The anatomy of a DQG certificate for HNS⁻ with N–H at 1.5 Å, (5e, 5o)

The model geometry is Cs, with these bond lengths in Å: N–S 1.69; N–H 1.04. Angle: H–N–S 104°. From there N–H is set to 1.5 Å, the pieces moving rigidly. H is the Coulomb Hamiltonian of 5 electrons in the 5 natural orbitals of a ²A″ CASSCF/cc-pVDZ solution, with 10 inner orbitals (8 a′, 2 a″) kept full. This finite model is defined by its integrals in double precision, and its lower bounds say nothing about the continuum.

Orbitals (Cs labels; main atomic weights):
1 (a′): σ(N–S); N 2p 51%, S 3p 41%
2 (a′): σ(N–H); H 1s 50%, N 2p 49%
3 (a″): π*(N–S); N 2p 82%, S 3p 17%
4 (a′): σ*(N–H); H 1s 47%, N 2p 46%
5 (a′): σ*(N–S); S 3p 49%, N 2p 30%

The determinant Φ with occupations |22100⟩ and unpaired spins up lies at −452.4316 hartree. E is H's lowest doublet eigenvalue, in millihartree (mEh) from there, and −E will be called the correlation energy. Which spin and symmetry blocks of the D, Q and G conditions carry the lower bound, and which squares hold its slack?

Energy bounds are rounded outwards (lower ones down, upper ones up). The gaps and percentages that follow come from the printed numbers, except the channels' shares in Φ and Ψ, which are rounded to add up to 100%.

⟨H⟩ is linear in the one- and two-electron density matrices (the moments), so its minimum under conditions that every state obeys is a lower bound, here certified in interval arithmetic. The minimizing moments are called the optimum. With annihilators a, occupations n = a†a and their total N, ⟨B†B⟩ ≥ 0 for any linear combination B of monomials aa (D), a†a† (Q) or a†a (G). For aaa (T1) or a†aa (T2), the three-electron terms cancel in ⟨B†B + BB†⟩ ≥ 0. T2′ is ⟨B†B + CC†⟩ ≥ 0, where C is of type a†aa and B adds single annihilators to it. The moments are averaged over the doublet (Φ's and Ψ's below, too), and obey the sum rules ⟨S²⟩ = 3/4 and ⟨X(N − 5)⟩ = 0 for X = 1 or a†a. So the 5 electrons form 4 singlet and 6 triplet pairs, as do the 5 holes. The singlet operators are P(p,q) = (a_p↑a_q↓ + a_q↑a_p↓)/√2, P(p,p) = a_p↑a_p↓ and C(p,q) = (a†_p↑a_q↑ + a†_p↓a_q↓)/√2, and the triplets are represented by R(p,q) = a_p↑a_q↑ and M(p,q) = a†_p↑a_q↓. Each condition thus splits into a singlet and a triplet channel, which are matrices with a row for each operator.

Full CI (35 ²A″ functions) gives a state Ψ with the leading weights |22100⟩ 0.921, |20120⟩ 0.050, |02102⟩ 0.011, |21110⟩ 0.0087, |11111⟩ 0.0052, |12101⟩ 0.0018 and occupations 1.969, 1.883, 1.000, 0.118, 0.031. Ψ proves E ≤ −72.5179 and is numerically exact, so a lower bound's gap to that is its own slack. DQG gives E ≥ −79.71 in 0.03 s, a gap of 7.1921 mEh, or 9.9% of the correlation energy.

The multipliers found write H − L = Σ w B†B, with L the bound and w ≥ 0 in mEh, up to the sum rules and the spin average. So in Φ the squares add up to −L = 79.71 mEh. These are the largest, with the leading terms of each normalized B (all such details are uncertified).
block | terms of B that annihilate Φ | its other terms | w | ⟨B†B⟩ in Φ | product
G singlet A′ | 0.93 C(1,5) − 0.20 C(2,4) + … | −0.13 C(4,2) − 0.13 C(3,3) + 0.12 C(5,1) + 0.12 C(1,1) − 0.06 C(2,2) + … | 828 | 0.031 | 25.7
G triplet A′ | 0.85 M(2,4) + 0.45 M(1,5) − 0.13 M(1,4) + … | −0.19 M(4,2) − 0.06 M(3,3) − 0.04 M(5,1) + … | 445 | 0.040 | 17.8
G triplet A′ | 0.75 M(1,5) − 0.40 M(2,4) + 0.34 M(1,1) + … | 0.11 M(3,3) + 0.10 M(4,2) − 0.09 M(5,1) + … | 648 | 0.025 | 16.2
G singlet A′ | 0.51 C(2,4) + 0.42 C(5,5) − 0.42 C(4,4) + … | −0.43 C(2,2) + 0.39 C(1,1) + 0.13 C(4,2) + 0.07 C(3,3) + … | 612 | 0.018 | 11.0
That is 89% of the sum.

In Ψ they add up to the gap, and the bound would be exact if every B annihilated Ψ. These are the largest there.
block | terms of B that annihilate Φ | its other terms | w | ⟨B†B⟩ in Ψ | product
G triplet A′ | 0.75 M(1,5) − 0.40 M(2,4) + 0.34 M(1,1) + … | 0.11 M(3,3) + 0.10 M(4,2) − 0.09 M(5,1) + … | 648 | 0.0018 | 1.17
G triplet A′ | 0.62 M(4,4) + 0.57 M(5,5) − 0.43 M(2,2) + … | −0.04 M(3,3) + 0.02 M(5,1) − 0.02 M(4,2) − 0.01 M(4,1) + 0.01 M(5,2) | 179 | 0.0042 | 0.752
G singlet A′ | 0.93 C(1,5) − 0.20 C(2,4) + … | −0.13 C(4,2) − 0.13 C(3,3) + 0.12 C(5,1) + 0.12 C(1,1) − 0.06 C(2,2) + … | 828 | 0.00079 | 0.654
G triplet A′ | 0.68 M(1,1) + 0.41 M(5,5) − 0.36 M(1,5) + … | −0.05 M(4,2) − 0.05 M(3,3) + 0.04 M(5,1) | 226 | 0.0026 | 0.588
That is 44% of the sum.

Each channel's share of those two sums, over all its squares before rounding, and the bound without it:
channel | rows | in Φ | in Ψ | E ≥ without it | factor on the gap
D singlet | 15 | 3% | 7% | −82.34 | ×1.37
D triplet | 10 | < 1% | 6% | −79.91 | ×1.03
Q singlet | 15 | 3% | 6% | −82.18 | ×1.34
Q triplet | 10 | < 1% | < 1% | −79.71 | ×1.00
G singlet | 25 | 49% | 37% | −178.3 | ×14.7
G triplet | 25 | 45% | 44% | −86.57 | ×1.95

Without the G singlet, the optimum violates G, for example on orbitals 1 [σ(N–S)], 2 [σ(N–H)], 4 [σ*(N–H)] and 5 [σ*(N–S)]. Take B₁ = a†₄↑a₂↑, B₂ = a†₄↓a₂↓ and B₃ = a†₁↑a₅↑.
rounded mean of | Ψ | optimum
B₁†B₁ = n₂↑(1−n₄↑) = n₂↑ − n₂↑n₄↑ | 0.938 | 0.923
B₂†B₂ = n₂↓(1−n₄↓) = n₂↓ − n₂↓n₄↓ | 0.938 | 0.923
B₃†B₃ = (1−n₁↑)n₅↑ = n₅↑ − n₁↑n₅↑ | 0.014 | 0.076
B₁†B₂ = a†₂↑a₄↑a†₄↓a₂↓ = −a†₂↑a†₄↓a₄↑a₂↓ | 0.000 | 0.000
B₁†B₃ = a†₂↑a₄↑a†₁↑a₅↑ = −a†₁↑a†₂↑a₅↑a₄↑ | 0.021 | 0.288
B₂†B₃ = a†₂↓a₄↓a†₁↑a₅↑ = −a†₁↑a†₂↓a₅↑a₄↓ | 0.041 | 0.263
For B = B₁ + B₂ − 3B₃, the last column gives ⟨B†B⟩ = 0.923 + 0.923 + 9×0.076 + 2×0.000 − 6×0.288 − 6×0.263 = −0.776, against 1.630 in Ψ.

Without the G triplet, the optimum violates G, for example on orbitals 1 [σ(N–S)], 3 [π*(N–S)] and 5 [σ*(N–S)]. Take B₁ = a†₅↑a₁↓, B₂ = a†₃↑a₃↓ and B₃ = a†₁↑a₅↓.
rounded mean of | Ψ | optimum
B₁†B₁ = n₁↓(1−n₅↑) = n₁↓ − n₁↓n₅↑ | 0.982 | 0.979
B₂†B₂ = (1−n₃↑)n₃↓ = n₃↓ − n₃↑n₃↓ | 0.500 | 0.500
B₃†B₃ = (1−n₁↑)n₅↓ = n₅↓ − n₁↑n₅↓ | 0.013 | 0.015
B₁†B₂ = a†₁↓a₅↑a†₃↑a₃↓ = −a†₁↓a†₃↑a₅↑a₃↓ | −0.020 | −0.068
B₁†B₃ = a†₁↓a₅↑a†₁↑a₅↓ = −a†₁↑a†₁↓a₅↓a₅↑ | 0.107 | 0.125
B₂†B₃ = a†₃↓a₃↑a†₁↑a₅↓ = −a†₁↑a†₃↓a₅↓a₃↑ | −0.020 | −0.068
For B = B₁ − B₂ − 7B₃, the last column gives ⟨B†B⟩ = 0.979 + 0.500 + 49×0.015 + 2×0.068 − 14×0.125 − 14×0.068 = −0.352, against 0.381 in Ψ.

Without the D singlet, the optimum violates D, for example on orbitals 3 [π*(N–S)] and 5 [σ*(N–S)]. Take B₁ = a₅↓a₅↑ and B₂ = a₃↓a₃↑.
rounded mean of | Ψ | optimum
B₁†B₁ = n₅↑n₅↓ | 0.012 | 0.016
B₂†B₂ = n₃↑n₃↓ | 0.000 | −0.003
B₁†B₂ = a†₅↑a†₅↓a₃↓a₃↑ | 0.000 | −0.055
The last column's −0.003 for B₂ is already impossible, and the cross term makes it worse. For B = B₁ + B₂, ⟨B†B⟩ = 0.016 − 0.003 − 2×0.055 = −0.097, against 0.012 in Ψ.

Without the Q singlet, the optimum violates Q, for example on orbitals 1 [σ(N–S)] and 3 [π*(N–S)]. Take B₁ = a†₁↑a†₁↓ and B₂ = a†₃↑a†₃↓.
rounded mean of | Ψ | optimum
B₁†B₁ = (1−n₁↑)(1−n₁↓) = 1 − n₁↑ − n₁↓ + n₁↑n₁↓ | 0.012 | 0.016
B₂†B₂ = (1−n₃↑)(1−n₃↓) = 1 − n₃↑ − n₃↓ + n₃↑n₃↓ | 0.000 | 0.000
B₁†B₂ = a₁↓a₁↑a†₃↑a†₃↓ = a†₃↑a†₃↓a₁↓a₁↑ | 0.000 | −0.057
In the last column B₂ has a mean square of about zero, which by Cauchy–Schwarz leaves no room for such a cross term. For B = B₁ + B₂, ⟨B†B⟩ = 0.016 + 0.000 − 2×0.057 = −0.098, against 0.012 in Ψ.

Dropping a single symmetry block of G gives these lower bounds, and factors on the gap.
symmetry | rows | singlet | triplet
A′ | 17 | −178.3 (×14.7) | −86.57 (×1.95)
A″ | 8 | −79.76 (×1.01) | −79.71 (×1.00)

Adding three-index channels to DQG, one at a time:
added | rows | E ≥ | gap closed | seconds
T1 doublet | 40 | −73.272 | 90% | 0.04
T1 quartet | 10 | −79.58 | 1.8% | 0.03
T2′ doublet | 130 | −72.6642 | 98% | 0.1
T2′ quartet | 50 | −74.96 | 66% | 0.04
all four | 230 | −72.6592 | 98% | 0.2